Enclosing the natural occupation numbers of FBS

FBS is linear, in the order F–B–S along z. It has F–B = 1.28 Å and B–S = 1.62 Å. Ĥ is the Coulomb Hamiltonian of 16 electrons (14 more are frozen) in 11 orbitals: 6σ² 7σ² 8σ² 2π⁴ 9σ² 3π⁴ of Hartree–Fock (RHF) in cc-pVDZ, and the lowest 3 of the 4 virtual combinations closest to the STO-3G space. Its rounded integrals define a finite-basis problem, not the continuum one. Energies are in mEh, with totals counted from E(RHF) = −521.734 Eh. The Fock levels are 6σ −1709 (83% on F), 7σ −976 (69% on S), 8σ −851 (85% on F), 2π −758 (90% on F), 9σ −541 (77% on S), 3π −401 (79% on S), 4π 224 (73% on B) and 10σ 355 (59% on B). Percentages are uncertified weights of orbitals on atoms and, below, of vectors in excitations i → a of the RHF determinant (only the largest are listed).

ψ is the lowest of 2377 ¹A₁ states (in C₂v), and n₁ ≥ … ≥ n₁₁ are the eigenvalues of its spin-summed one-electron density matrix. Given sharp floors L under its energy and β under the next level, bound them from the energies E and occupations of trial states φ: configuration interaction truncated by excitation rank. Bounds are rounded outwards. Widths are taken from the printed bounds; other table entries, intermediate steps and diagnostics use unrounded values.

As an exception, sums of occupations come from their rounded bounds. The margin (±) from Weyl's inequality is rounded up.

The second ¹A₁ level (92% 3π → 4π), rounded down, is β = 234. A verified Cholesky factorization of Ĥ − β plus a rank-one term proves that only ψ lies below it (this step needs the whole matrix, and is not timed below). A converged Temple bound gives L ≈ −62.404. By Eckart, the angle between φ and ψ has sin²θ ≤ (E − L)/(β − L). Half of any orbital's occupation is a probability, sin²α, and no measurement separates two states by more than their angle, so α moves by at most θ. By min–max this holds for each n_k.

CISDT lies 1.2525 above L, so θ ≤ arcsin √(1.2525/296.404) ≈ 0.06506. Its n₉ = 0.0363 has α = 0.1352, so ψ's lies between 2 sin²(0.1352 − θ) and 2 sin²(0.1352 + θ), in [0.009, 0.080]. Its n₈ = 1.9711 has α = 1.4502, so ψ's lies between 2 sin²(1.4502 − θ) and 2 sin²(1.4502 + θ), in [1.931, 1.994]. Weyl's inequality with the trace distance gives only n₉ = 0.0363 ± 0.131, which does not even prove it positive. The last column divides by the uncertified true n₉ = 0.0383.
φ | dimension | ms to find φ | E − L | θ ≤ | true θ (uncertified) | n₈ of φ | of ψ | n₉ of φ | of ψ | width/n₉
RHF | 1 | <0.1 | 62.4 | 0.477 | 0.23 | 2 | [1.578, 2] | 0 | [0, 0.422] | 11
CISD | 97 | 1 | 5.20 | 0.133 | 0.052 | 1.9765 | [1.885, 2] | 0.0294 | [0, 0.127] | 3.3
CISDT | 449 | 18 | 1.25 | 0.0651 | 0.023 | 1.9711 | [1.931, 1.994] | 0.0363 | [0.009, 0.080] | 1.9
CISDTQ | 1281 | 310 | 0.141 | 0.0219 | 0.0069 | 1.9698 | [1.958, 1.980] | 0.0380 | [0.026, 0.051] | 0.65
CISDTQ5 | 2049 | 2200 | 0.00437 | 0.00385 | 0.0011 | 1.9694 | [1.9675, 1.9713] | 0.0383 | [0.0362, 0.0405] | 0.11

With CISDTQ5's θ ≤ 0.00385:
occupation | φ's natural orbital | in φ | α | in ψ
n₁ | 82% 6σ | 1.9999 | 1.5634 | [1.99974, 1.99998]
n₂ | 80% 7σ | 1.9990 | 1.5479 | [1.99857, 1.99928]
n₃, n₄ | 99% 2π | 1.9939 | 1.5154 | [1.9929, 1.9947]
n₅ | 77% 8σ | 1.9927 | 1.5103 | [1.9917, 1.9936]
n₆ | 78% 9σ | 1.9816 | 1.4749 | [1.9801, 1.9831]
n₇, n₈ | 99% 3π | 1.9694 | 1.4468 | [1.9675, 1.9713]
n₉, n₁₀ | 100% 4π | 0.0383 | 0.1389 | [0.0362, 0.0405]
n₁₁ | 100% 10σ | 0.0236 | 0.1088 | [0.0219, 0.0253]

The weak occupations, from n₉ on, add up to [0.094, 0.107], while 16 less the others gives [0.092, 0.110]. Between 0.02 and 1.98, a common rule for choosing active orbitals, lie n₇ to n₁₁, and provably no others. Lowering L by 0.1 would widen n₉ to [0.028, 0.050], by 1 to [0.013, 0.077] and by 10 to [0, 0.199].

Varying B–S, with new orbitals, CISDTQ5 gives:
B–S | E − L | β − L | θ ≤ | n₈ of φ | of ψ | n₉ of φ | of ψ
1.40 Å | 0.00313 | 379 | 0.00288 | 1.9743 (3π) | [1.9729, 1.9756] | 0.0328 (4π) | [0.0313, 0.0343]
1.62 Å | 0.00437 | 296 | 0.00385 | 1.9694 (3π) | [1.9675, 1.9713] | 0.0383 (4π) | [0.0362, 0.0405]
1.90 Å | 0.00790 | 221 | 0.00599 | 1.9610 (9σ) | [1.9575, 1.9643] | 0.0437 (4π) | [0.0402, 0.0473]
2.20 Å | 0.00528 | 168 | 0.00561 | 1.9310 (9σ) | [1.9268, 1.9351] | 0.0673 (10σ) | [0.0633, 0.0715]
2.60 Å | 0.00351 | 128 | 0.00524 | 1.9233 (9σ) | [1.9191, 1.9273] | 0.0734 (10σ) | [0.0695, 0.0774]